Weighted Anderson clusters for a spin-(1, ½, ½) Heisenberg strip with three sites, one hexagon and one octagon per cell

Each cell n ∈ ℤ has spins aₙ, bₙ and cₙ of lengths 1, ½ and ½ (ħ = 1), and

H = Σₙ [aₙ·bₙ + bₙ·aₙ₊₁ + aₙ·cₙ + cₙ·aₙ₊₂].

Bound the ground-state energy per cell, e, by sharing each coupling among its copies in a finite cluster, equally and then optimally.

Gaps and percentage ranges come from the printed, rounded bounds, and the ranges are rounded outwards (lower ends down, upper ends up).

If the translates of K add up to H, then e is at least K's lowest level. All bounds are verified and rounded outwards. On the consecutive sites c₁, a₂, b₂, c₂, a₃ (written c₁…a₃), equal shares give

K = a₂·b₂ + b₂·a₃ + a₂·c₂ + c₁·a₃.

The sectors of K begin at −3.382 for total spin ½ (6 multiplets), −2.240 for 3/2 (7), −0.707 for 5/2 (4) and 2 for 7/2 (1). The lowest is a root of 2λ³ + 8λ² + 3λ − 4. So e ≥ −3.382.

On a₁…a₃, equal shares give

K = (1/2) (a₁·b₁ + a₂·b₂ + b₁·a₂ + b₂·a₃ + a₁·c₁ + a₂·c₂) + c₁·a₃.

The lowest sectors of K begin at −2.587 for total spin 0 (13 multiplets), −3.0345 for 1 (30), −2.505 for 2 (29) and −1.497 for 3 (17). So e ≥ −3.035.

The lowest multiplet has ⟨a₁·b₁⟩ = −0.78 and ⟨a₂·b₂⟩ = −0.65; ⟨b₁·a₂⟩ = −0.64 and ⟨b₂·a₃⟩ = −0.75; ⟨a₁·c₁⟩ = −0.51 and ⟨a₂·c₂⟩ = −0.94. To first order, moving part of a positive coupling to a copy with a higher mean raises the level. Optimizing and rounding gives

K = 0.5 a₁·b₁ + 0.5 a₂·b₂ + 0.5 b₁·a₂ + 0.5 b₂·a₃ + a₁·c₁ + c₁·a₃.

The lowest sectors of K begin at −2.483 for total spin 0, −2.9291 for 1, −2.9291 for 2 and −1.942 for 3. So e ≥ −2.930. These shares leave c₂ out altogether. This cluster's −2.927 in the table below uses the shares before rounding.

Matrix-product states of bond dimension χ give e ≤ −2.317 (χ = 2), −2.637 (χ = 4), −2.690 (χ = 8), −2.710 (χ = 16), −2.714 (χ = 32) and −2.715 (χ = 48). For 9 of the 17 clusters tried, picked by their results, the table has the lower bound with equal shares, that level's total spin, and the bound with optimized shares. A gap is the distance to −2.715 as a fraction of |e| ≈ 2.715.

cluster | spins | states | equal shares | total spin | gap | optimized | gap | time
c₁…a₃ | 5 | 72 | −3.382 | ½ | 25% | −3.382 | 25% | 0.01 s
b₁…a₃ | 6 | 144 | −3.409 | 0 | 26% | −3.382 | 25% | 0.04 s
a₁…a₃ | 7 | 432 | −3.035 | 1 | 12% | −2.927 | 7.8% | 0.08 s
c₁…a₄ | 8 | 864 | −2.985 | ½ | 9.9% | −2.917 | 7.4% | 0.06 s
a₁…c₃ | 9 | 1728 | −2.990 | 0 | 10% | −2.903 | 6.9% | 0.2 s
b₁…b₄ | 10 | 3456 | −3.020 | ½ | 11% | −2.892 | 6.5% | 0.1 s
c₁…c₄ | 10 | 3456 | −2.926 | ½ | 7.8% | −2.868 | 5.6% | 0.3 s
a₁…a₄ | 10 | 5184 | −2.899 | 1 | 6.8% | −2.844 | 4.8% | 0.4 s
c₁…a₅ | 11 | 10368 | −2.912 | ½ | 7.3% | −2.835 | 4.4% | 0.6 s

So −2.835 ≤ e ≤ −2.715. The lower bound comes from the row c₁…a₅, whose shares are listed below. The cluster b₁…b₄, which cuts a₁·b₁, a₁·c₁, c₀·a₂ on the left and b₄·a₅, a₄·c₄, c₃·a₅ on the right, leaves an optimized gap of 0.177, which is 1.4 times the 0.129 of a₁…a₄, which cuts b₀·a₁, c₋₁·a₁, c₀·a₂ on the left and a₄·b₄, a₄·c₄, c₃·a₅ on the right. On a₁…c₃ optimizing gains 0.087. With the rest kept equal, reweighting aₙ·bₙ alone recovers 1% of the unrounded gain; bₙ·aₙ₊₁ alone, 5%; aₙ·cₙ alone, 72% (separate gains need not add up).

On c₁…a₅, the rounded shares below, listed from left to right, prove e ≥ −2.835. At the optimum, some state of the lowest level gives all copies of a term one mean. The means are uncertified.

term | copies' means at equal shares | new shares | common mean at the optimum | trial state
aₙ·bₙ | −0.82, −0.67, −0.58 | 0.15, 0.53, 0.32 | −0.695 | −0.684
bₙ·aₙ₊₁ | −0.58, −0.67, −0.82 | 0.32, 0.53, 0.15 | −0.695 | −0.684
aₙ·cₙ | −0.82, −0.58, −0.89 | 0.3, 0.49, 0.21 | −0.722 | −0.674
cₙ·aₙ₊₂ | −0.89, −0.58, −0.82 | 0.21, 0.49, 0.3 | −0.722 | −0.674

The classical energy is −2, so fluctuations deepen it by 35.7 to 41.8%. Linear spin-wave theory gives −2.6685, above [−2.835, −2.715].

With coupling J on cₙ·aₙ₊₂, the cluster a₁…a₃ has these rounded best shares. The upper bounds use χ ≤ 16.

J | equal-share bound | shares of aₙ·bₙ | bₙ·aₙ₊₁ | aₙ·cₙ | e ≥ | e ≤
0.25 | −2.460 | 0.5, 0.5 | 0.65, 0.35 | 0.55, 0.45 | −2.446 | −2.337
0.5 | −2.618 | 0.5, 0.5 | 0.6, 0.4 | 0.8, 0.2 | −2.586 | −2.429
1.5 | −3.500 | 0.4, 0.6 | 0.3, 0.7 | 1, 0 | −3.329 | −3.083
2 | −3.981 | 0.25, 0.75 | 0.25, 0.75 | 1, 0 | −3.766 | −3.505